Confining the equilibrium size of ¹A₁ in two electrons on four charges 1/2 (tall pyramid)

Two electrons move in the continuum around fixed point charges: X(2), X(3) and X(4) form an equilateral triangle of side R, and X(1) is 3R/2 from each of them. In atomic units Ĥ = h₁ + h₂ + 1/r₁₂ + C/R, with h = −∇²/2 − (1/2)/r_X(1) − (1/2)/r_X(2) − (1/2)/r_X(3) − (1/2)/r_X(4). Here C/R is the centres' exact repulsion, so C is 3·(1/4)/1 + 3·(1/4)/1.5 = 1.25. The point group is C3v, with X(1) at (0, 0, 1.04)R, X(2) at (0.58, 0, −0.35)R, X(3) at (−0.29, 0.50, −0.35)R and X(4) at (−0.29, −0.50, −0.35)R. E(R) is the lowest level in ¹A₁ (totally symmetric). Where is its minimum, with the shape held fixed?

Bounds are rounded outwards (lower ones down, upper ones up), and each chord's constant term comes from its rounded slope. Gaps and percentages come from the printed numbers, and the gaps are rounded up.

At each size, h is replaced by certified lower bounds on its levels, and 1/r₁₂ by the smaller (Q r₁₂ Q)⁻¹ on a set Q of orbital pairs. That is Bazley's lower bound on E, and it also gives a ρ below the next level. A normalized ψ of K correlated Gaussians gives the upper bound λ, with residual r = (Ĥ − λ)ψ. For a shift c that makes Ĥ + c positive, (Ĥ − E)(Ĥ − ρ)/(Ĥ + c) ≥ 0. This weighted form of Temple's inequality puts E within the gap μ(ρ + c)/(ρ − λ) of λ, for a certified μ ≥ ⟨r|(Ĥ + c)⁻¹|r⟩, rounded up far enough to cover the rounding of λ. An uncertified scan with a small basis locates the well and guides the choice of sizes. At R = 1.65, where ρ = −0.314 and c = 1.893:

K | λ | weighted gap
8 | −0.5842 | 0.00497·1.579/0.2702 ≤ 0.0291
16 | −0.58589 | 0.000779·1.579/0.27189 ≤ 0.00453
32 | −0.586149 | 9.88×10⁻⁵·1.579/0.272149 ≤ 0.000574
64 | −0.5861813 | 1.16×10⁻⁵·1.579/0.2721813 ≤ 0.0000673
128 | −0.58618484 | 1.66×10⁻⁶·1.579/0.27218484 ≤ 0.00000963

The well's lowest upper bound is U = −0.58618484, at R = 1.65. Other sizes, each with its own c, can do with fewer Gaussians where they lie well above that:

R | Bazley | ρ | K | λ | weighted gap | best lower bound L | seconds
1 | −0.5064 | −0.097 | 16 | −0.48616 | 0.000835·2.473/0.38916 ≤ 0.00531 | −0.49147 | 8.7
1.47 | −0.5956 | −0.283 | 64 | −0.5818769 | 9.93×10⁻⁶·1.717/0.2988769 ≤ 0.0000571 | −0.5819340 | 23
1.61 | −0.5982 | −0.307 | 128 | −0.58598119 | 1.52×10⁻⁶·1.607/0.27898119 ≤ 0.00000876 | −0.58598995 | 57
1.64 | −0.5977 | −0.312 | 128 | −0.5861677 | 2.02×10⁻⁶·1.596/0.2741677 ≤ 0.0000118 | −0.5861795 | 61
1.65 | −0.5975 | −0.314 | 128 | −0.58618484 | 1.66×10⁻⁶·1.579/0.27218484 ≤ 0.00000963 | −0.58619447 | 64
1.666 | −0.5987 | −0.316 | 128 | −0.58616776 | 1.47×10⁻⁶·1.584/0.27016776 ≤ 0.00000862 | −0.58617638 | 53
1.705 | −0.5980 | −0.320 | 128 | −0.58591058 | 1.20×10⁻⁶·1.557/0.26591058 ≤ 0.00000703 | −0.58591761 | 64
1.9 | −0.5914 | −0.337 | 32 | −0.580962 | 0.000105·1.436/0.243962 ≤ 0.000619 | −0.581581 | 11
3 | −0.5221 | −0.387 | 8 | −0.5134 | 0.00429·0.877/0.1264 ≤ 0.0298 | −0.5221 | 6.7
6.5 | −0.3643 | −0.343 | 8 | −0.3612 | 0.00420·0.645/0.0182 ≤ 0.1489 | −0.3643 | 7.2
14 | −0.2840 | −0.284 | 8 | −0.2824 | no bound | −0.2840 | 18

Scaling lengths by R turns R²Ĥ into a kinetic energy plus R times a fixed potential, so R²E is concave and lies above its chords. Between sizes a and b, R²(E − U) is therefore at least its own chord less |U|(R − a)(b − R). Give each size with L > U the reach w = R√((L − U)/|U|), rounded down. By Cauchy–Schwarz, E stays above U between two sizes whose reaches add up to more than the step between them:

R | L − U | w | w + next w, against the step
1 | 0.09471484 | 0.401 | 0.526 > 0.47
1.47 | 0.00425084 | 0.125 | 0.1543 > 0.14
1.61 | 0.00019489 | 0.0293 | 0.03424 > 0.03
1.64 | 0.00000534 | 0.00494 | —
1.65 | −0.00000963 | no reach | —
1.666 | 0.00000846 | 0.00632 | 0.04272 > 0.039
1.705 | 0.00026723 | 0.0364 | 0.2044 > 0.195
1.9 | 0.00460384 | 0.168 | 1.159 > 1.1
3 | 0.06408484 | 0.991 | 4.981 > 3.5
6.5 | 0.22188484 | 3.99 | 13.99 > 7.5
14 | 0.30218484 | 10 | —

For small R, uniting the centres and dropping the electrons' repulsion (1s², charge 2) gives E ≥ −4 + 1.25/R, which is at least 0.16 up to R = 0.3. Its reach there is 0.338, and 0.739 > 0.7 joins it to R = 1. For large R, the lowest level of h is above −0.2241 at R = 14 and never falls on stretching (Lieb and Simon), so from there on E ≥ −0.4482 > U. Over all R, then, E is lowest between R = 1.64 and 1.666 (±0.79%). The chords there, rounded down to R²E ≥ 1.59288568 − 1.93260614R and 1.60621209 − 1.94068275R, keep E above −0.5861951 and −0.5862006, so that minimum is in [−0.5862006, −0.58618484]. The minimum is between 0.33618484 and 0.3362006 below separated centres with one 1s electron on a charge 1/2 and one 1s electron on another charge 1/2 (−1/8 − 1/8 = −0.25), a depth known to ±0.0023%. Other ways of breaking up, or of changing shape, may lie lower. Bazley's bounds alone first exceed U at R = 1 and 3, going outwards.